Classical Heisenberg spins on the checkerboard lattice, with J₁, J₂, J₂′ and J₅

The infinite checkerboard lattice consists of the integer points (x, y) with x + y odd, with metric R² = x² + y². Only symmetries that also keep the grid of points with x and y both even count. Each site has a classical unit vector S in three dimensions, and H = Σ J Sᵢ·Sⱼ, counting each pair once, with couplings labelled by symmetry class.

class | R² | example | pairs per site
1 | 2 | (1,0) to (0,1) | 2
2 | 4 | (−1,0) to (1,0) | 1
2′ | 4 | (0,1) to (2,1) | 1
5 | 16 | (−3,0) to (1,0) | 1

Bound the ground-state energy per site, E₀, for (J₁, J₂, J₂′, J₅) = (−5, 5, 5, 4), (20, 15, −18, 9), (6, 2, 2, −1) and (−4, 2, 1, −1).

Decimal bounds are rounded outwards (lower ones down, upper ones up). The field that saturates the spins is rounded up, and gaps come from the printed bounds.

The Luttinger–Tisza method relaxes |S| = 1 on every site to ⟨|S|²⟩ = 1 on average. The energy is then a quadratic form in Fourier modes, so E₀ ≥ min λ(k), where λ is the lowest eigenvalue of Λ = ½ Σ J e^(ik·r), summed over the separations r from one sublattice to another. Here k·r = ux + vy, and the sublattices are those of (0,1) and (1,0). The nonzero upper entries are
Λ₁₁ = J₂ cos 2v + J₂′ cos 2u + J₅ cos 4v
Λ₁₂ = 2J₁ cos u cos v
Λ₂₂ = J₂ cos 2u + J₂′ cos 2v + J₅ cos 4u

Symmetric points of the zone, with some exact eigenvalues, are:
k₁ = (0°, 0°): J₂ + J₂′ + J₅ − 2J₁, 2J₁ + J₂ + J₂′ + J₅
k₂ = (90°, 0°): J₂ − J₂′ + J₅, J₂′ + J₅ − J₂
k₃ = (90°, 90°): J₅ − J₂ − J₂′ (×2)

For (−5, 5, 5, 4), in terms of each class's mean C = ⟨Sᵢ·Sⱼ⟩, the energy per site is E = −10C₁ + 5C₂ + 5C₂′ + 4C₅ ≥ −24. A squared sum of the spins a, b, c, … of a cluster is never negative, and averaging it over the cluster's symmetry images constrains these means. Brackets give the classes of its pairs. Elaborate squares can do better than simple ones, but are listed only where they match the best bound from λ.
On the square a (1,0), b (0,1), c (2,1), d (1,2) [ab, ac, bd, cd in class 1; ad, bc in 2′], ⟨|a − b − c + d|²⟩ = 4 − 8C₁ + 4C₂′, so L₁ = 1 − 2C₁ + C₂′ ≥ 0.
On the straight row a (−1,0), b (1,0), c (3,0) [ab, bc in 2; ac in 5], L₂ = ⟨|a + b + c|²⟩ = 3 + 4C₂ + 2C₅ ≥ 0. So E + 41/4 = 5L₁ + (5/4)L₂ + (3/2)(1 + C₅) ≥ 0.
In floating point, λ = 4, 4, −6 at the symmetric points. The least found is −9.7813, at k = (54.1°, 54.1°). A grid of N steps along each reciprocal period misses at most B(2π/N)²/8, where B sums bounds on Λ's second derivatives in those phases. With B = 47, the grids N = 8, 64, 8192 (refined only where needed, in interval arithmetic) have the least λ = −9, −9.7773, −9.7812, and so prove E₀ ≥ −12.7, −9.834, −9.7813.
Coplanar spins at azimuth k·r + φ on the site at r (one φ for each sublattice), with k = (54.1°, 54.1°), φ = (0°, 0°), all at polar angle 90° (as whenever none is given), have C = (0.343833, −0.312335, −0.312335, −0.804894) and E ≤ −9.7812. So −9.7813 ≤ E₀ ≤ −9.7812. Relative to the size of the upper bound, the gaps were 145% (bonds), 4.8% (squares) and 0.0010% (Luttinger–Tisza, all from the grid and rounding). The lower bound used only ⟨|S|²⟩ = 1, so it holds for every mode. The uniform mode has eigenvalue 4, so at magnetization M, E ≥ −9.7813 + 13.7813M², and a field h ≥ 27.57, which adds −hM, saturates the spins.

For (20, 15, −18, 9), E = 40C₁ + 15C₂ − 18C₂′ + 9C₅ ≥ −82.
On the sites of L₂, L₃ = ⟨|a − b + c|²⟩ = 3 − 4C₂ + 2C₅ ≥ 0.
On the square a (0,−1), b (−1,0), c (1,0), d (0,1) [ab, ac, bd, cd in 1; ad, bc in 2], ⟨|a + b + c + d|²⟩ = 4 + 8C₁ + 4C₂, so L₄ = 1 + 2C₁ + C₂ ≥ 0. So E + 193/4 = (5/4)L₃ + 20L₄ + 18(1 − C₂′) + (13/2)(1 + C₅) ≥ 0.
Here λ = −34, −24, 12 at the symmetric points. The least found is −39.6023, at k = (43.8°, 0°). With B = 122, the grids N = 8, 64, 8192 have the least λ = −39.5821, −39.5821, −39.6023, and so prove E₀ ≥ −49.0, −39.73, −39.6024. The eigenvector there would need |S|² = (0.35, 1.65) on the sublattices.
Coplanar spins with k = (25.1°, 25.1°), φ = (0°, 180°) have C = (−0.8200548, 0.6401097, 0.6401097, −0.1805191) and E ≤ −36.3471. Noncoplanar spins, optimized in the 32-site cell with periods (8,0), (0,8) (directions not listed), have C = (−0.514061, 0.157695, 0.836368, −0.684610) and E ≤ −39.4131. So −39.6024 ≤ E₀ ≤ −39.4131. The gaps were 108% (bonds), 22% (squares) and 0.48% (Luttinger–Tisza).

For (6, 2, 2, −1), E = 12C₁ + 2C₂ + 2C₂′ − C₅ ≥ −17.
On the sites of L₁, ⟨|a + b + c + d|²⟩ = 4 + 8C₁ + 4C₂′, so L₅ = 1 + 2C₁ + C₂′ ≥ 0. So E + 9 = 2L₄ + 2L₅ + 4(1 + C₁) + (1 − C₅) ≥ 0.
Here λ = −9, −1, −5 at the symmetric points. The least found is −9, at k₁.
Collinear spins with k = (0°, 0°), φ = (0°, 180°) have C = (−1, 1, 1, 1) and E = −9. So E₀ = −9. The gaps were 89% (bonds) and 0 (squares).

For (−4, 2, 1, −1), E = −8C₁ + 2C₂ + C₂′ − C₅ ≥ −12.
On the sites of L₄, ⟨|b + c − a − d|²⟩ = 4 − 8C₁ + 4C₂, so L₆ = 1 − 2C₁ + C₂ ≥ 0. So E + 6 = L₁ + 2L₆ + 2(1 − C₁) + (1 − C₅) ≥ 0.
Here λ = −6, −2, −4 at the symmetric points. The least found is −6, at k₁.
Collinear spins with k = (0°, 0°), φ = (0°, 0°) have C = (1, 1, 1, 1) and E = −6. So E₀ = −6. The gaps were 100% (bonds) and 0 (squares).